The binding threshold of a sech-type well on the line

(a) A particle on the line has H = −d²/dx² + V with V = gP and P = sech²x − (9/8) sech⁴x (ħ²/2m = 1). Enclose the coupling g* > 0 above which it has a negative level.
(b) As in (a), with P = sech²x − (5/4) sech⁴x.
(c) As in (a), with P = sech²x − (11/8) sech⁴x.

Bounds are rounded outwards (lower ones down, upper ones up). Gaps and percentages come from the rounded numbers as printed.

(a) A lowest bound state would be nodeless, and so lie among even states. Put y = sech²x ∈ (0, 1], so that y′ = −2y tanh x, tanh²x = 1 − y and P = y − 9y²/8. For real W(x), integrating ‖ψ′ + Wψ‖² by parts gives H = A†A + U, with A = d/dx + W and U = V + W′ − W². As A†A ≥ 0, H ≥ inf U, and a number lies under U if the difference can be written with no negative term. If U ≥ 0 at some g, nothing binds there or at any smaller g.

At g = 49, W = (13y/2) tanh x has
  W′ = 39y²/2 − 13y and W² = 169y²/4 − 169y³/4
  U = 36y − 623y²/8 + 169y³/4 = (169/4)y(y − 623/676)² + 1247y/10816 ≥ 0
so g* ≥ 49.

At g = 57, W = (21y/2 − 10y²/3) tanh x has
  W′ = −21y + 269y²/6 − 50y³/3 and W² = 441y²/4 − 721y³/4 + 730y⁴/9 − 100y⁵/9
  U = 36y − 3109y²/24 + 1963y³/12 − 730y⁴/9 + 100y⁵/9 = y(1 − y)[(y − 3/4)²(24 − 100y/9) + (88/3)(y − 7/8)²] + y/24 ≥ 0
so g* ≥ 57.

Take ψ = φ = sech⁷x. Averaging over the normalized φ², ⟨yⁿ⁺¹⟩/⟨yⁿ⟩ = 2(n + 7)/(2n + 15), so ⟨y⟩ = 14/15 and ⟨y²⟩ = 224/255. Then
  kinetic = ⟨49 − 49y⟩ = 49 − 686/15 = 49/15
  potential/g = ⟨y − 9y²/8⟩ = 14/15 − 84/85 = −14/255
so it binds once g > (49/15)/(14/255) = 119/2, and g* ≤ 119/2 = 59.5.

So 57.00 ≤ g* ≤ 59.50, a gap of 4.2% of g* itself. Numerically (uncertified) g* ≈ 58.898. On the same scale the lower bounds 49.00 and 57.00 miss it by 17% and 3.2%, and the upper by 1.0%.

(b) Put y = sech²x ∈ (0, 1], so that y′ = −2y tanh x, tanh²x = 1 − y and P = y − 5y²/4.

At g = 9, W = (5y/2) tanh x has
  W′ = 15y²/2 − 5y and W² = 25y²/4 − 25y³/4
  U = 4y − 10y² + 25y³/4 = (25/4)y(y − 4/5)² ≥ 0
so g* ≥ 9.

At g = 11, W = (17y/4 − 3y²/2) tanh x has
  W′ = −17y/2 + 75y²/4 − 15y³/2 and W² = 289y²/16 − 493y³/16 + 15y⁴ − 9y⁵/4
  U = 5y/2 − 209y²/16 + 373y³/16 − 15y⁴ + 9y⁵/4 = y(1 − y)[(y − 1/2)²(10 − 9y/4) + y²/2] ≥ 0
so g* ≥ 11.

At g = 12, W = (5y − 3y² + y³) tanh x has
  W′ = −10y + 27y² − 21y³ + 7y⁴ and W² = 25y² − 55y³ + 49y⁴ − 25y⁵ + 7y⁶ − y⁷
  U = 2y − 13y² + 34y³ − 42y⁴ + 25y⁵ − 7y⁶ + y⁷ = y(1 − y)²[(y − 1/2)²[(y − 2)² + 4] + 7y²/4] ≥ 0
so g* ≥ 12.

Take ψ = (1 + 4y)φ with φ = sech x. Averaging over the normalized φ², ⟨yⁿ⁺¹⟩/⟨yⁿ⟩ = 2(n + 1)/(2n + 3), so ⟨y⟩ = 2/3, ⟨y²⟩ = 8/15, ⟨y³⟩ = 16/35 and ⟨y⁴⟩ = 128/315. Then
  kinetic = ⟨1 + 23y + 120y² − 144y³⟩ = 1 + 46/3 + 64 − 2304/35 = 1523/105
  potential/g = ⟨y + 27y²/4 + 6y³ − 20y⁴⟩ = 2/3 + 18/5 + 96/35 − 512/63 = −352/315
so it binds once g > (1523/105)/(352/315) = 4569/352, and g* ≤ 4569/352 < 12.99.

So 12.00 ≤ g* ≤ 12.99, a gap of 7.9% of g* itself. Numerically (uncertified) g* ≈ 12.483. On the same scale the lower bounds 9.00, 11.00 and 12.00 miss it by 28%, 12% and 3.9%, and the upper by 4.1%.

(c) Put y = sech²x ∈ (0, 1], so that y′ = −2y tanh x, tanh²x = 1 − y and P = y − 11y²/8.

At g = 2, W = (4y/5) tanh x has
  W′ = 12y²/5 − 8y/5 and W² = 16y²/25 − 16y³/25
  U = 2y/5 − 99y²/100 + 16y³/25 = (16/25)y(y − 99/128)² + 439y/25600 ≥ 0
so g* ≥ 2.

At g = 10/3, W = (25y/16 − 5y²/16) tanh x has
  W′ = −25y/8 + 95y²/16 − 25y³/16 and W² = 625y²/256 − 875y³/256 + 275y⁴/256 − 25y⁵/256
  U = 5y/24 − 835y²/768 + 475y³/256 − 275y⁴/256 + 25y⁵/256 = y(1 − y)[(y − 1/2)²(1425/2048 − 25y/256) + (375/2048)(y − 13/30)²] ≥ 0
so g* ≥ 10/3.

Take ψ = (1 + y)φ with φ = (sech x)^(1/4). Averaging over the normalized φ², ⟨yⁿ⁺¹⟩/⟨yⁿ⟩ = (4n + 1)/(4n + 3), so ⟨y⟩ = 1/3, ⟨y²⟩ = 5/21, ⟨y³⟩ = 15/77 and ⟨y⁴⟩ = 13/77. Then
  kinetic = ⟨1/16 + 17y/16 + 63y²/16 − 81y³/16⟩ = 1/16 + 17/48 + 15/16 − 1215/1232 = 85/231
  potential/g = ⟨y + 5y²/8 − 7y³/4 − 11y⁴/8⟩ = 1/3 + 25/168 − 15/44 − 13/56 = −1/11
so it binds once g > (85/231)/(1/11) = 85/21, and g* ≤ 85/21 < 4.05.

So 3.33 ≤ g* ≤ 4.05, a gap of 20% of g* itself. Numerically (uncertified) g* ≈ 3.546. On the same scale the lower bounds 2.00 and 3.33 miss it by 44% and 6.1%, and the upper by 14%.